A biaxial molecular magnet of spin 12 in a tilted field: bounds from sums of squares

A giant spin has the anisotropy D S_z² + E′(S_x² − S_y²), with D = 1 and E′ = −0.2, so that x is its easy axis and z its hard one. The Zeeman field is (6, 0, 12). On the 25 states of S = 12, with [S_x, S_y] = iS_z,
H = −0.2 S_x² + 0.2 S_y² + S_z² − 6 S_x − 12 S_z.
Bound the lowest eigenvalue E.

Bounds are rounded outwards (lower ones down, upper ones up). Gaps and percentages come from the printed numbers, unless stated otherwise.

A coherent state along the unit vector n has ⟨S_x²⟩ = 138 n_x² + 6, so ⟨H⟩ = −27.6 n_x² + 27.6 n_y² + 138 n_z² − 72 n_x − 144 n_z + 6. At n = (√0.8775, 0, 0.35), E ≤ −119.159. At the unrounded minimum the curvatures of ⟨H⟩/S are 15.612 and 30.577, so harmonic fluctuations would lower its −119.1616 by (√30.577 − √15.612)²/4, to −119.7845 (uncertified). With m the projection on the unrounded best n, the states m = 11 and 10 lie 23.1 and 45.0 above m = 12, and |⟨12|H|10⟩| ≈ 5.40. Mixing m ≥ 10 gives E ≤ −119.8053, m ≥ 8 gives E ≤ −119.8337 and m ≥ 4 gives E ≤ −119.8356.

Berezin–Lieb. H is an integral over coherent-state projectors, which resolve the identity, of a function found by S_x → 13 n_x and S_x² → 13·13.5 n_x² − 6.5. So E is at least that function's minimum on the sphere. The function is −35.1 n_x² + 35.1 n_y² + 175.5 n_z² − 78 n_x − 156 n_z − 6.5. Adding 76.167 (n² − 1) and completing squares, E ≥ −6.5 − 76.167 − 39²/41.067 − 78²/251.667 ≥ −143.879.

Real squares. Adding 0.454 times the Casimir S_x² + S_y² + S_z² = 156 gives H + 70.824 = 0.254 S_x² + 0.654 S_y² + 1.454 S_z² − 6 S_x − 12 S_z. Completing each square, E ≥ −70.824 − 3²/0.254 − 6²/1.454 ≥ −131.017. Equality would need the sharp values S_x ≈ 11.8, S_y = 0 and S_z ≈ 4.13, against ΔS_y ΔS_z ≥ |⟨S_x⟩|/2 ≈ 5.9.

Complex squares are positive too, and bring in the commutators:
A = 0.226 S_x + 0.054 iS_y − 2.5325, A†A = 0.051076 S_x² + 0.002916 S_y² − 1.14469 S_x − 0.012204 S_z + 6.41355625,
B = 1.426 S_z − 0.935 iS_y − 5.973, B†B = 0.874225 S_y² + 2.033476 S_z² − 1.33331 S_x − 17.034996 S_z + 35.676729.
With 0.426 times the Casimir,
H + 66.456 = 0.226 S_x² + 0.626 S_y² + 1.426 S_z² − 6 S_x − 12 S_z = A†A/0.226 + B†B/1.426 + r S_y² − 2.5325²/0.226 − 5.973²/1.426,
where r = 0.626 − 0.054²/0.226 − 0.935²/1.426 ≈ 3.6×10⁻⁵ > 0. So E ≥ −66.456 − 2.5325²/0.226 − 5.973²/1.426 ≥ −119.854.

Diagonalization gives E ≤ −119.835698, which is about 0.674 below the best coherent state's −119.1616. Gaps are shares of that 0.674. The ground state's unrounded moments give ⟨A†A/0.226⟩ ≈ 0.016, ⟨B†B/1.426⟩ ≈ 0.00087 and ⟨r S_y²⟩ ≈ 0.00031. The harmonic estimate is too high by 7.6%. The best sums of squares of polynomials of degree d in the spin give these bounds, beside the (uncertified) moments of their dual solutions. Each row has its own certificate, which isn't printed, so d = 1 can beat the rounded squares above.
d | operators | E ≥ | gap | ⟨S_x²⟩ | ⟨S_y²⟩ | ⟨S_z²⟩ | ⟨S_x⟩ | ⟨S_z⟩ | time
1 | 4 | −119.852923 | 2.6% | 126.23 | 8.55 | 21.22 | 11.21 | 4.19 | 20 ms
2 | 9 | −119.835701 | 0.00045% | 126.27 | 8.47 | 21.26 | 11.21 | 4.19 | 60 ms
exact | – | −119.835699 | – | 126.27 | 8.47 | 21.26 | 11.21 | 4.19 | –

For other spins, with the linear terms multiplied by S/12, the energy, that scale and each method's gap are below. The row S = 12 uses the figures above, and the others unrounded ones.
S | E ≤ | scale | Berezin–Lieb | real squares | d = 1 | d = 2
3 | −6.452 | 0.167 | 3947% | 1628% | 8.3% | 0.10%
6 | −28.558 | 0.336 | 3696% | 1650% | 4.8% | ≤0.01%
12 | −119.835 | 0.674 | 3567% | 1659% | 2.6% | 0.00045%
24 | −490.634 | 1.35 | 3503% | 1664% | 1.3% | ≤0.01%
48 | −1985.203 | 2.70 | 3470% | 1666% | 0.66% | ≤0.01%